Order of two Bloch levels at M in a tetragonal lattice with space group P4₂mc

A particle in the infinite continuum has H = −∇² + V, with

V = −0.1 C₁ − 0.1 C₂ − 0.1 C₃
C₁ = cos x + cos y
C₂ = cos x sin z − cos y sin z
C₃ = cos x sin 2z + cos y sin 2z

The coordinates are the phases bᵢ·r of the cell's reciprocal basis, so ∇² = ∂x² + ∂y² + 0.25∂z², with energies in units of ħ²b₁²/2m. Reciprocal vectors G = (h, j, l) have integer entries, and |G|² = h² + j² + 0.25l².

At Bloch vector k = (1/2, 1/2, 0), sector A is even under (x, y, z) → (x, −y, z), and odd under (−x, y, z). Sector B is even under (−x, y, z) and (−y, x, z + π). Bound their lowest levels, E_A and E_B, and Δ = E_B − E_A.

Bounds are rounded outwards (lower ones down, upper ones up), and each term in a sum's upper bound is rounded up. Percentages and bounds on Δ come from the printed numbers.

Term by term V ≥ −(0.1×2 + 0.1×2 + 0.1×2) = −0.6, and subdividing the cell proves V ≥ v = −0.401.

Sector A has symmetrized waves of kinetic energy 0.5, 0.75, 0.75, …, of which eight are needed.

function | kinetic energy t | mean square
f₁ = sin(x/2) cos(y/2) | 0.5 | 1/4
f₂ = sin(x/2) cos(y/2) sin z | 0.75 | 1/8
f₃ = sin(3x/2) cos(y/2) | 2.5 | 1/4
f₄ = sin(x/2) cos(3y/2) | 2.5 | 1/4
f₅ = sin(3x/2) cos(y/2) sin z | 2.75 | 1/8
f₆ = sin(x/2) cos(3y/2) sin z | 2.75 | 1/8
f₇ = sin(3x/2) cos(y/2) sin 2z | 3.5 | 1/8
f₈ = sin(x/2) cos(3y/2) sin 2z | 3.5 | 1/8

C₁f₁ = (1/2) f₃ + (1/2) f₄
C₂f₁ = −f₂ + (1/2) f₅ − (1/2) f₆
C₃f₁ = (1/2) f₇ + (1/2) f₈
Vf₁ = 0.1 f₂ − 0.05 f₃ − 0.05 f₄ − 0.05 f₅ + 0.05 f₆ − 0.05 f₇ − 0.05 f₈

So f₁ has energy θ = 0.5, and squared couplings (after normalization) w₂ = 0.1²/2 = 0.005, w₃ = 0.05² = 0.0025, w₄ = 0.05² = 0.0025, w₅ = 0.05²/2 = 0.00125, w₆ = 0.05²/2 = 0.00125, w₇ = 0.05²/2 = 0.00125 and w₈ = 0.05²/2 = 0.00125. W = V − v is nonnegative with mean 0.401 in f₁, so Cauchy–Schwarz gives W ≥ |Wf₁⟩⟨Wf₁|/⟨f₁, Wf₁⟩ (Aronszajn). This rank-one term lifts the lowest level of −∇² + v from 0.099 to at least E, for any E between that and the next level, 0.349, at which Σ w/(t + v − E) ≤ 0.401²/(E − 0.099) − 0.401. At E = 0.33 the left side is 0.005/0.019 + 0.005/1.769 + 0.0025/2.019 + 0.0025/2.769 ≤ 0.264 + 0.003 + 0.002 + 0.001 = 0.270 and the right is at least 0.295, so E_A ≥ 0.33. V averages 0 in f₂, so f₁ + u f₂ has energy (0.5 + 0.1 u + 0.375 u²)/(1 + 0.5 u²), and u = −0.37 gives E_A ≤ 0.49.

Sector B starts at t = 0.5, 1.5, 1.5, …, of which five are needed.

function | t | mean square
g₁ = cos(x/2) cos(y/2) | 0.5 | 1/4
g₂ = cos(x/2) cos(y/2) sin 2z | 1.5 | 1/8
g₃ = cos(3x/2) cos(y/2) + cos(x/2) cos(3y/2) | 2.5 | 1/2
g₄ = cos(3x/2) cos(y/2) sin z − cos(x/2) cos(3y/2) sin z | 2.75 | 1/4
g₅ = cos(3x/2) cos(y/2) sin 2z + cos(x/2) cos(3y/2) sin 2z | 3.5 | 1/4

C₁g₁ = g₁ + (1/2) g₃
C₂g₁ = (1/2) g₄
C₃g₁ = g₂ + (1/2) g₅
Vg₁ = −0.1 g₁ − 0.1 g₂ − 0.05 g₃ − 0.05 g₄ − 0.05 g₅

Here θ = 0.5 − 0.1 = 0.4, and w₂ = 0.1²/2 = 0.005, w₃ = 0.05²×2 = 0.005, w₄ = 0.05² = 0.0025 and w₅ = 0.05² = 0.0025. Now W has mean 0.301, and E = 0.388 lies between 0.099 and 1.099. The sum is 0.005/0.711 + 0.005/1.711 + 0.0025/1.961 + 0.0025/2.711 ≤ 0.0071 + 0.0030 + 0.0013 + 0.0010 = 0.0124, against 0.301²/0.289 − 0.301 ≥ 0.0124, so E_B ≥ 0.388. V averages −0.1 in g₂, so g₁ + u g₂ has energy (0.4 − 0.1 u + 0.7 u²)/(1 + 0.5 u²), and u = 0.1 gives E_B ≤ 0.396.

So far −0.102 ≤ Δ ≤ 0.066, which leaves the order open. Now let P project on a sector's n functions of least kinetic energy, listed above or not. Ritz's upper bound ignores the rest. Schur's lower bound keeps the couplings to them, but lowers V to −0.401 among them. Aronszajn's lowers W = V + 0.401 ≥ 0 to WP(PWP)⁻¹PW, and also bounds the second level, which Temple's inequality needs.

sector | n | Ritz (upper) | Schur | Aronszajn | Temple | (upper − best lower)/splitting | time
A | 1 | 0.50 | 0.32 | 0.33 | no bound | 197% | 4 ms
A | 3 | 0.4814 | 0.4757 | 0.4758 | 0.4415 | 6.5% | 4 ms
A | 7 | 0.4789 | 0.4763 | 0.4764 | 0.4584 | 2.9% | 4 ms
A | 17 | 0.476811 | 0.476783 | 0.476783 | 0.476371 | 0.032% | 5 ms
A | 42 | 0.47678633 | 0.47678545 | 0.47678546 | 0.47676371 | 0.0010% | 8 ms
B | 1 | 0.400 | 0.387 | 0.388 | 0.378 | 14% | 8 ms
B | 3 | 0.3951 | 0.3894 | 0.3895 | 0.3840 | 6.5% | 3 ms
B | 8 | 0.390300 | 0.390283 | 0.390284 | 0.390226 | 0.018% | 4 ms
B | 18 | 0.3902869 | 0.3902847 | 0.3902847 | 0.3902731 | 0.0025% | 6 ms
B | 41 | 0.39028487 | 0.39028486 | 0.39028486 | 0.39028485 | 1.2×10⁻⁵% | 9 ms

Hence −0.08650147 ≤ Δ ≤ −0.08650059, and B is lower. Among all the levels at this k (uncertified), E_A is shared by bands 2 and 3 and E_B is band 1.

First-order perturbation theory gives Δ = −0.1. Second order gives 0.5 − 0.005/0.25 − 0.005/2 − 0.0025/2.25 − 0.0025/3 ≈ 0.475556 for A, which is provably too low, by about 1.4% of |Δ|. For B it gives 0.4 − 0.005/1 − 0.005/2 − 0.0025/2.25 − 0.0025/3 ≈ 0.390556, which is provably too high, by about 0.31% of |Δ|.

Against E_B ≈ 0.39028487, at n = 8 the Ritz value, 0.39029976, is 0.00001489 too high and the Schur bound, 0.39028384, is 0.00000103 too low. The omitted part of the state has mean kinetic energy 5.3 and mean potential −0.10 (uncertified), where the bound assumes −0.401. Giving every omitted function the least of their kinetic energies, 4.5, makes the Schur bound 0.39027977, which multiplies its error by 5.0. Using the floor −0.6 instead makes the Schur bound 0.39028309, which multiplies its error by 1.7.